The transverse-field Ising model on a 16-site fragment of the kagome lattice, at Γ = 2

With Pauli matrices on 16 sites, H = C − Γ Σ Xᵢ and C = Σ J ZᵢZⱼ over 24 bonds:
J = 2 on 4–5, 11–12
J = 1 on 1–4, 2–6, 3–4, 4–8, 5–6, 5–8, 7–9, 8–11, 8–12, 9–14, 10–11, 11–15, 12–13, 13–16
J = −1 on 1–3, 2–5, 6–7, 6–9, 9–13, 10–15, 12–16, 13–14
Bound the lowest energy E₀.

Bounds are rounded outwards (lower ones down, upper ones up), and the values g(b) are rounded down before they are summed. Errors come from the printed bounds.

C is least, −18, in 36 configurations, such as {4,6,7,9,11,13,14} down, which frustrates 5–8, 7–9, 8–12, 9–14. So −18 − 16×2 = −50 ≤ E₀ ≤ −32, the energy with every X = 1. Give each site half of its bonds' energy, of size at most ½Σ|J|. Xᵢ anticommutes with that, so E₀ ≥ −8×√(2² + 1²) − 4×√(2² + 2²) − 4×√(2² + 2.5²) ≥ −42.009.

No off-diagonal element is positive, so E₀ ≥ min Hψ/ψ over configurations, for any ψ > 0 (Barta). Take ψ = r^(C/2) with r = 0.808. If flipping site i raises C by 2bᵢ, then Hψ/ψ = Σ g(bᵢ) with g(b) = −b/2 − 2×0.808ᵇ, which is at least −3.189 at b = 5, −2.853 at 4, −2.556 at 3, −2.306 at 2, −2.116 at 1, −2 at 0, −1.976 at −1, −2.064 at −2, −2.292 at −3, −2.693 at −4, −3.308 at −5. The worst configuration at each value of C:
C | configurations | down spins of the worst | Hψ/ψ
−18 | 36 | {4,6,7,9,11,13,14} | 2g(5) + 2g(4) + 2g(3) + 6g(2) + 4g(0) ≥ −39.032
−16 | 36 | {1,3,6,7,8,9,11,13,14} | g(5) + 2g(4) + g(3) + 7g(2) + 2g(1) + 3g(0) ≥ −37.825
−14 | 466 | {1,2,3,5,11,13} | 2g(5) + g(4) + 2g(3) + 6g(2) + 3g(0) + 2g(−2) ≥ −38.307
−12 | 492 | {4,6,7,8,9,13,14} | g(5) + 2g(4) + g(3) + 5g(2) + g(1) + 5g(0) + g(−3) ≥ −37.389
−10 | 2368 | {4,6,7,9,11,14} | 2g(5) + g(4) + g(3) + 5g(2) + g(1) + 3g(0) + 2g(−2) + g(−4) ≥ −38.254
−8 | 2692 | {4,6,7,9,13,14} | g(5) + 2g(4) + g(3) + 4g(2) + 5g(0) + g(−1) + g(−2) + g(−5) ≥ −38.023
−6 | 6016 | {1,2,3,5,6,8,11,13} | 2g(5) + g(3) + 5g(2) + g(1) + 3g(0) + 2g(−2) + 2g(−4) ≥ −38.094
−4 | 7468 | {1,3,4,5,6,8,9,11,13} | g(5) + g(4) + g(3) + 4g(2) + 6g(0) + g(−2) + 2g(−5) ≥ −38.502
−2 | 8280 | {4,7,9,11,14} | 2g(5) + 4g(2) + 2g(1) + 3g(0) + 2g(−2) + 3g(−4) ≥ −38.041
0 | 10,956 | {2,7,9,11,13,14} | g(5) + g(4) + g(3) + 3g(2) + 4g(0) + 4g(−2) + 2g(−5) ≥ −38.388
2 | 7012 | {6,7,9,13,14} | 2g(4) + 2g(2) + 7g(0) + 2g(−1) + g(−4) + 2g(−5) ≥ −37.579
4 | 8100 | {1,3,4,5,6,8,11,13} | g(5) + g(3) + 3g(2) + 4g(0) + 4g(−2) + g(−4) + 2g(−5) ≥ −38.228
6 | 4992 | {1,3,4,5,6,8,9,11,12,13} | g(4) + 2g(2) + 8g(0) + g(−1) + g(−4) + 3g(−5) ≥ −38.058
8 | 2700 | {2,7,9,11,14} | g(5) + 2g(2) + g(1) + 4g(0) + 4g(−2) + 2g(−4) + 2g(−5) ≥ −38.175
10 | 2800 | {1,3,4,5,6,8…13,15} | g(4) + 10g(0) + g(−4) + 4g(−5) ≥ −38.778
12 | 324 | {2,7,9,10,11,14} | g(3) + g(1) + 5g(0) + 5g(−2) + 2g(−4) + 2g(−5) ≥ −36.994
14 | 708 | {1,3…8,10,11,12,13,15} | g(2) + 7g(0) + 3g(−2) + g(−4) + 4g(−5) ≥ −38.423
18 | 90 | {1,3,4,5,6,8,10,11,12,13,15} | 6g(0) + 4g(−2) + 2g(−4) + 4g(−5) ≥ −38.874
So Barta's bound is E₀ ≥ −39.032.

The eigenvector certifies −35.80480 ≤ E₀ ≤ −35.80479. It has mean X ≈ 0.87, and weight ≈ 0.044 on the 36 minima of C. Optimized Barta and Rayleigh bounds, with sizes counted after symmetry, and errors from that upper end relative to the 3.80479 that it gains below −32:
  log ψ ∝ C (1 parameter): −39.001 (84%) and −35.649 (4.1%)
  a weight per bond (11 parameters, 0.2 s): −37.245 (38%) and −35.698 (2.8%)
  + ZᵢZⱼ at distance 2 (27 parameters, 1 s): −36.431 (16%) and −35.791 (0.36%)
  + all ZᵢZⱼ (50 parameters, 2 s): −36.214 (11%) and −35.8004 (0.12%)
  + any function of each bᵢ (62 parameters, 5 s): −36.031 (5.9%) and −35.8030 (0.047%)
Minimizing ⟨H⟩ subject only to ⟨O†O⟩ ≥ 0 needs no enumeration. It gives −36.162 (9.4%; 158 moments) with O spanned by 1 and single Paulis, −36.162 (9.4%; 387 moments, 0.1 s) with bond ZZ too and −35.817 (0.32%; 2762 moments, 9 s) with all bond strings.

The two simple lower bounds at other fields, each retuned, with wC shared out among the sites and the rest bounded by C's minimum:
Γ | w | anticommutation ≥ | r | Barta ≥ | E₀ ≤
0.25 | 0.15 | −21.00 | 0.531 | −19.56 | −18.95
1 | 0.55 | −29.98 | 0.709 | −26.60 | −23.85
3 | 1 | −55.35 | 0.8583 | −53.11 | −50.49
10 | 1 | −162.43 | 0.9519 | −161.69 | −160.74